The hyperfine ground state of a colour centre with 16 nuclei

A spin 1, S₁, has H = Σ A S₁·I (model values, MHz) with 1 × ¹⁴N (I = 1, A = 60), 1 × ¹³C (I = 1/2, A = 30), 1 × ¹³C (I = 1/2, A = 24), 1 × ¹³C (I = 1/2, A = 10), 6 × ¹³C (I = 1/2, A = 5), 3 × ¹³C (I = 1/2, A = 1), 2 × ¹³C (I = 1/2, A = −20) and 1 × ¹³C (I = 1/2, A = −50). Bound the lowest energy E₀.

Bounds are rounded outwards (lower ones down, upper ones up), term by term in the sums for δ. Errors come from the printed bounds.

E₀ is at least the sum of the minima of H's parts, and for spins a ≤ b a dot product lies between −a(b+1) and ab. Nucleus by nucleus, E₀ ≥ −60×1×(1 + 1) − 30×(1/2)×(1 + 1) − 24×(1/2)×(1 + 1) − 10×(1/2)×(1 + 1) − 6×5×(1/2)×(1 + 1) − 3×1×(1/2)×(1 + 1) − 2×20×1×(1/2) − 50×1×(1/2) = −262.

Call the groups' total spins S₂ to S₉. A star of bonds has no sign problem, so by Perron–Frobenius the ground state has each at its largest size, K = 1 for S₂, 1/2 for S₃, 1/2 for S₄, 1/2 for S₅, 6×1/2 = 3 for S₆, 3×1/2 = 3/2 for S₇, 2×1/2 = 1 for S₈ and 1/2 for S₉. Lieb–Mattis gives its total spin, S = |1 + 1/2 + 1/2 + 1/2 + 3 + 3/2 − 1 − 1/2 − 1| = 9/2. The collinear state gives E₀ ≤ −1×(60×1 + 30×1/2 + 24×1/2 + 10×1/2 + 5×3 + 1×3/2 + 20×1 + 50×1/2) = −153.5, and group by group E₀ ≥ −60×1×(1 + 1) − 30×(1/2)×(1 + 1) − 24×(1/2)×(1 + 1) − 10×(1/2)×(1 + 1) − 5×1×(3 + 1) − 1×1×(3/2 + 1) − 20×1×1 − 50×1×(1/2) = −251.5.

Slice the couplings into nested layers, each with one coupling to a sum of spins S(…):
  30 S₁·S₂ ≥ −30×1×(1 + 1) = −60
  6 S₁·S(2,3) ≥ −6×1×(3/2 + 1) = −15
  14 S₁·S(2,3,4) ≥ −14×1×(2 + 1) = −42
  5 S₁·S(2,3,4,5) ≥ −5×1×(5/2 + 1) = −17.5
  4 S₁·S(2…6) ≥ −4×1×(11/2 + 1) = −26
  S₁·S(2…7) ≥ −1×1×(7 + 1) = −8
  −20 S₁·S₈ ≥ −20×1×1 = −20
  −50 S₁·S₉ ≥ −50×1×(1/2) = −25
So E₀ ≥ −213.5.

The negative couplings give at least −45, and the positive ones can be treated better. Split S₁ into 2 spins 1/2, and minimize each alone. For spin 1/2 and A > 0 the ground state has every group up and the central spin down, mixed with single flip-flops. Its energy is −ΣAK/2 − δ, where the secular equation reads δ = Σ A²K/(2ΣAK + 2δ − A). Here 2ΣAK = 217 and A²K = 60²×1 = 3600, 30²×1/2 = 450, 24²×1/2 = 288, 10²×1/2 = 50, 5²×3 = 75, 1²×3/2 = 1.5. The right side falls with δ, so upper and lower bounds alternate, starting from half the largest A:
  δ ≤ 30 gives δ ≥ 3600/217 + 450/247 + 288/253 + 50/267 + 75/272 + 1.5/276 ≥ 16.58 + 1.82 + 1.13 + 0.18 + 0.27 + 0.005 = 19.985
  δ ≥ 19.985 gives δ ≤ 3600/196.97 + 450/226.97 + 288/232.97 + 50/246.97 + 75/251.97 + 1.5/255.97 ≤ 18.28 + 1.99 + 1.24 + 0.21 + 0.3 + 0.006 = 22.026
  δ ≤ 22.026 gives δ ≥ 3600/201.052 + 450/231.052 + 288/237.052 + 50/251.052 + 75/256.052 + 1.5/260.052 ≥ 17.905 + 1.947 + 1.214 + 0.199 + 0.292 + 0.005 = 21.562
  δ ≥ 21.562 gives δ ≤ 3600/200.124 + 450/230.124 + 288/236.124 + 50/250.124 + 75/255.124 + 1.5/259.124 ≤ 17.989 + 1.956 + 1.22 + 0.2 + 0.294 + 0.006 = 21.665
So E₀ ≥ −45 − 2×(217/4 + 21.665) = −196.83.

From above, couple spins of sizes a and b to c (a ⊗ b → c), step by step. In a coupled state Sᵢ acts as gᵢS(X) (projection theorem), with g = 1 at first. Joining X to Y adds the energy G times the product S(X)·S(Y), where G = Σ A gᵢgⱼ over the bonds between them:
  Align S(1,8,9) to 5/2: g = 1/5 for spin 1/2 and 2/5 for spin 1, inner bonds −20×1 − 50×0.5 = −45.
  Align S(2,3,4) to 2: g = 1/4 for spin 1/2 and 1/2 for spin 1.
  Align S(5,6) to 7/2: g = 1/7 for spin 1/2 and 6/7 for spin 3.
  S(1,8,9) with S(2,3,4), 5/2 ⊗ 2 → 1/2: product (0.75 − 8.75 − 6)/2 = −7, G = 60×(2/5)×(1/2) + 30×(1/4)×(2/5) + 24×(1/4)×(2/5) = 17.4, energy −121.8; g scales by (8.75 − 7)/0.75 = 7/3 and −4/3.
  S(1,2,3,4,8,9) with S(5,6), 1/2 ⊗ 7/2 → 3: product (12 − 0.75 − 15.75)/2 = −2.25, G = 10×(1/7)×(14/15) + 5×(6/7)×(14/15) = 16/3, energy −12; g scales by (0.75 − 2.25)/12 = −1/8 and 9/8.
  S(1…6,8,9) with S₇, 3 ⊗ 3/2 → 9/2: product (24.75 − 12 − 3.75)/2 = 4.5, G = 1×(−7/60) = −7/60, energy −0.525.
So E₀ ≤ −45 − 121.8 − 12 − 0.525 = −179.325, with S = 9/2.

Diagonalizing 549 states certifies −189.08 ≤ E₀ ≤ −189.07 MHz. Measured from the upper end, and relative to the 35.57 that it gains below the collinear state, the errors are 205% for nuclei, 176% for groups, 69% for layers, 22% for δ and 27% for the coupled state. At total Sᶻ = 9/2, ⟨Sᶻ⟩ ≈ −0.599 for S₁, 0.618 for S₂, 0.365 for S₃, 0.382 for S₄, 0.445 for S₅, 2.871 for S₆, 1.496 for S₇, −0.735 for S₈ and −0.344 for S₉, which add up to it apart from rounding.